Ground-space overlaps and the gap of a 5-state chain with a matrix-product ground state

On an infinite chain with the states |0⟩, |1⟩, |2⟩, |3⟩, |4⟩, Ω has amplitudes ⋯A(s₁)A(s₂)⋯, where
A(0) = [[0,0,1], [−1,0,0], [0,−1,0]]
A(1) = [[0,0,1], [1,0,0], [0,−1,0]]
A(2) = [[0,1,0], [0,0,−1], [2,0,0]]
A(3) = [[2,0,0], [0,1,0], [0,0,1]]
A(4) = [[0,1,0], [0,0,2], [−1,0,0]]
In H = Σhᵢ, each h projects 2 adjacent sites on the kernel of their density matrix in Ω. Bound the bulk gap Δ.

All bounds are rounded outwards (lower ones down, upper ones up). Percentages come from the printed bounds.

The entries of A(s₁)A(s₂) give the 2-site states that occur in Ω:
(1,1): 2|02⟩ − |04⟩ + 2|12⟩ − |14⟩ − |20⟩ + |21⟩ + 4|33⟩ − |40⟩ + |41⟩
(1,2): −|00⟩ − |01⟩ − |10⟩ − |11⟩ + |23⟩ + 2|32⟩ + 2|34⟩ + |43⟩
(1,3): |03⟩ + |13⟩ − |22⟩ + 2|24⟩ + 2|30⟩ + 2|31⟩ − |42⟩ + 2|44⟩
(2,1): −2|03⟩ + 2|13⟩ − 2|22⟩ + |24⟩ − |30⟩ + |31⟩ + 4|42⟩ − 2|44⟩
(2,2): −|02⟩ − |04⟩ + |12⟩ + |14⟩ + |20⟩ + |21⟩ + |33⟩ − 2|40⟩ − 2|41⟩
(2,3): −|00⟩ − |01⟩ + |10⟩ + |11⟩ − |23⟩ − |32⟩ + 2|34⟩ + 2|43⟩
(3,1): |00⟩ − |01⟩ + |10⟩ − |11⟩ + 4|23⟩ + 2|32⟩ − |34⟩ − 2|43⟩
(3,2): −|03⟩ − |13⟩ + 2|22⟩ + 2|24⟩ − |30⟩ − |31⟩ − |42⟩ − |44⟩
(3,3): |02⟩ − 2|04⟩ + |12⟩ − 2|14⟩ + 2|20⟩ + 2|21⟩ + |33⟩ − |40⟩ − |41⟩
They span 9 of 25 dimensions. Products of length 2 span all 3×3 matrices and 3 sites have exactly 9 zero-energy states. So on any longer stretch those differ only by their end indices, and Ω is the infinite chain's only one.

Lower bounds. Let εₘ be the least nonzero level of m consecutive terms with open ends. Terms more than 1 apart commute, so their products are ≥ 0, and ‖h‖ ≤ 1. Squaring the block and adding its translates, as Knabe did, then gives Δ ≥ (mεₘ − 1)/(m − 1), which no length below makes positive. A semidefinite program also finds a γ for which H² − γH splits into positive m-term pieces and positive distant products, so Δ ≥ γ.
m | largest matrix | εₘ ≥ | unknowns in the program | γ | seconds
2 | 42 | 0.1886 | 51 | fails (≈ −0.34) | 0.04
3 | 209 | 0.1860 | 2301 | 0.0709 | 7

The transfer map E(X) = ΣA(s)XA(s)ᵀ is [[4,2,2], [2,1,5], [5,2,1]] on X₁₁,X₂₂,X₃₃ and [[2,1,0], [0,1,−4], [1,−2,2]] on X₁₂,X₂₃,X₃₁ (likewise transposed). From (x + 1)²(x − 4)²(x − 8)(x² − x − 4)² = 0 its top eigenvalue is λ = 8, with left eigenvector L = diag(13, 6, 8) and right R = diag(1, 1, 1). The next in modulus is 4, so the correlation length is 1.44.

Inner products of n-site ground states are entries of Eⁿ, here block by block:
E²: [[30,14,20], [35,15,14], [29,14,21]]; [[4,3,−4], [−4,9,−12], [4,−5,12]]
E³: [[248,114,150], [240,113,159], [249,114,149]]; [[4,15,−20], [−20,29,−60], [20,−25,44]]
They fix δ = ‖G_XY G_YZ − G_XYZ‖, where G projects on the zero-energy states of adjacent stretches X, Y, Z. Following Fannes, Nachtergaele and Werner, cover the chain by blocks XY of m terms, s = |X| = |Z| sites apart. Each is at least εₘ(1 − G), and those projectors add up to an operator with gap at least 1 − 2δ. Averaging over the s placements gives Δ ≥ (s/m)εₘ(1 − 2δ):
2+1+2 sites: δ ≤ 0.628, no bound
2+2+2 sites: δ ≤ 0.329, Δ ≥ (2/3)·0.1860·0.342 ≥ 0.0424
Nachtergaele's martingale method instead sorts an excitation by the leftmost site Z at which it leaves the ground space. If YZ has n sites and m terms, X is infinite and δ√n < 1, then Δ ≥ εₘ(1 − δ√n)²/m:
∞+2+1 sites: δ ≤ 0.331, δ√3 ≤ 0.574, Δ ≥ 0.1886·0.426²/2 ≥ 0.0171
∞+3+1 sites: δ ≤ 0.178, δ√4 ≤ 0.356, Δ ≥ 0.1860·0.644²/3 ≥ 0.0257

One site has density matrix [[9,5,0,0,0], [5,9,0,0,0], [0,0,17,0,−5], [0,0,0,22,0], [0,0,−5,0,15]]/72. A single mode Σₓe^(ikx)(Oₓ − ⟨O⟩)Ω is orthogonal to Ω, so Δ is at most its energy f/S, where f and S are the Fourier sums over all x of ⟨O₀†HOₓ⟩ and of the connected Cₓ = ⟨O₀†Oₓ⟩. The 9 best distinct bounds from the |s⟩⟨t| (all of these have ⟨O⟩ = 0), with k the best multiple of π/2 or π/3 for each O:
O | C₀, C₁, C₂ | f | k | S | Δ ≤
|2⟩⟨1| | 1/8, 1/36, 5/576 | 0.135 + 0.0235 cos k | 0 | 0.215 | 0.738
|2⟩⟨3| | 11/36, 1/18, 19/864 | 0.2945 − 0.0003994 cos k | 0 | 457/936 | 0.603
|3⟩⟨0| | 1/8, 23/864, 61/6912 | 0.1392 + 0.0003255 cos k | 0 | 181/864 | 0.667
|3⟩⟨1| | 1/8, 23/864, 107/6912 | 0.1392 + 0.001002 cos k | 0 | 907/3744 | 0.579
|3⟩⟨2| | 17/72, 1/18, 19/864 | 0.256 + 0.0162 cos k | 0 | 49/117 | 0.650
|3⟩⟨4| | 5/24, 11/288, 35/1728 | 0.2484 − 0.01106 cos k | 0 | 53/144 | 0.645
|4⟩⟨0| | 1/8, 41/1728, 43/4608 | 0.1234 + 0.002434 cos k | 0 | 11/54 | 0.618
|4⟩⟨1| | 1/8, −1/192, 29/4608 | 0.12338 − 0.015355 cos k | 0 | 359/2808 | 0.845
|4⟩⟨3| | 11/36, 11/288, 35/1728 | 0.327 − 0.0305 cos k | 0 | 67/144 | 0.638
Optimizing a plane wave of one tensor that replaces the A's on 1, 2, 3 sites (36, 180, 900 parameters, 8 s) gives Δ ≤ 0.130, 0.118, 0.117 at k = 0.

So 0.0709 ≤ Δ ≤ 0.117, a width of 39% of the upper bound. Overlapping blocks reach 36% of the upper bound, and the martingale method 22%.